A strict-correlation bound on the ground state of four electrons hopping on 7 sites in a row

A finite lattice model has four spin-½ electrons, at most two per site. The sites are at A 0, B 1, C 2, D 3, E 4, F 5, G 6. The Coulomb pair energy 120/r is rounded to w = 120, 60, 40, 30, 24, 20 at distances r = 1, 2, 3, 4, 5, 6. A pair on one site has w = 360. An attraction −w to A (−360 on the site itself) gives the rounded site energies v = A −360, B −120, C −60, D −40, E −30, F −24, G −20. With n_i counting the particles on site i, the Hamiltonian is Ĥ = T + Σ v_i n_i + W, where W is the total repulsion and T hops with amplitude −t = −20 along the bonds AB, BC, CD, DE, EF, FG. E₀ is its lowest eigenvalue.

Bounds are rounded outwards (lower ones down, upper ones up). Gaps come from the printed numbers.

The pair energies are
    A   B   C   D   E   F   G
A 360 120  60  40  30  24  20
B     360 120  60  40  30  24
C         360 120  60  40  30
D             360 120  60  40
E                 360 120  60
F                     360 120
G                         360

Upper bounds. Without hopping, the best configuration (list of occupied sites) is AADG, with repulsion 360 + 40 + 20 + 40 + 20 + 40 = 520 and site energy −780, so E₀ ≤ −260. A trial vector from diagonalizing 441 states of least |S_z| gives E₀ ≤ −315.88, with ⟨n⟩ = A 1.68, B 0.32, C 0.19, D 0.57, E 0.25, F 0.24, G 0.76 (rounding makes them total 4.01). Gaps are relative to the 55.88 that hopping gains.

Lower bounds. For any potential u, Ĥ = (T + Σ (v_i + u_i) n_i) + (W − Σ u_i n_i). The first part describes free fermions, and is at least the sum of its lowest filled levels, which are rounded down here. The second is classical, and is at least its minimum over the 161 configurations.
1. Take u = 0. The filled levels sum to −2·361.67 − 2·124.97 = −973.28. The classical minimum is 260, at ACEG. So E₀ ≥ −713.28 (gap 711%).
2. Take u = −v, which leaves bare hopping. The filled levels sum to −2·36.96 − 2·28.29 = −130.50. The classical minimum is 520 − 780 = −260, at AADG. So E₀ ≥ −390.50 (gap 134%).
3. Take the mean field of the trial occupations, Σ_{j≠i} w_ij ⟨n_j⟩ + 180⟨n_i⟩, rounded and shifted: u = (153, 102, 39, 37, 12, 6, 0). The filled levels sum to −2·209.12 − 2·51.52 = −521.28. The classical minimum is 304 − 292 = 12, at ABDG. So E₀ ≥ −509.28 (gap 346%).
4. Maximize over u, which is Kohn–Sham theory with the strictly correlated functional, and round: u = (312, 98, 60, 40, 30, 30, 0). The filled levels sum to −2·60.79 − 2·37.15 = −195.88. The classical minimum is 568 − 714 = −146, at AACF (tied with AADF, ABDF, ABDG and ABEG). So E₀ ≥ −341.88 (gap 47%).

Before u is rounded, mixtures of the free ground states and of the classical minima share one density, A 1.43, B 0.57, C 0.23, D 0.33, E 0.44, F 0.43, G 0.57 (uncertified). The determinant of the filled levels is itself a trial state, with energy at most −204.0, which is worse than not hopping at all. The gap of 26.00 has two sources: the trial vector lies 17.36 above step 4's sum of levels and 8.64 above its classical minimum. Eight of the vector's likeliest configurations are
configuration | repulsion W | Σu | W − Σu above its minimum | probability
AADG | 360 + 40 + 20 + 40 + 20 + 40 = 520 | 664 | 2 | 0.283
ABDG | 120 + 40 + 20 + 60 + 24 + 40 = 304 | 450 | 0 | 0.137
AAEG | 360 + 30 + 20 + 30 + 20 + 60 = 520 | 654 | 12 | 0.121
AADF | 360 + 40 + 24 + 40 + 24 + 60 = 548 | 694 | 0 | 0.095
AACG | 360 + 60 + 20 + 60 + 20 + 30 = 550 | 684 | 12 | 0.094
ABEG | 120 + 30 + 20 + 40 + 24 + 60 = 294 | 440 | 0 | 0.081
AACF | 360 + 60 + 24 + 60 + 24 + 40 = 568 | 714 | 0 | 0.046
ABDF | 120 + 40 + 24 + 60 + 30 + 60 = 334 | 480 | 0 | 0.043

Changing the hopping, with u optimized anew and each gap relative to that hopping's gain:
t | E₀ ≥, with u = 0 | E₀ ≥, best u | E₀ ≤ | gap
2 | −700.2 | −261.726 | −261.240 | 39%
8 | −702.2 | −282.48 | −274.40 | 56%
20 | −713.3 | −341.88 | −315.88 | 47%
80 | −891.7 | −694.09 | −594.01 | 30%
200 | −1512.0 | −1423.93 | −1261.28 | 16%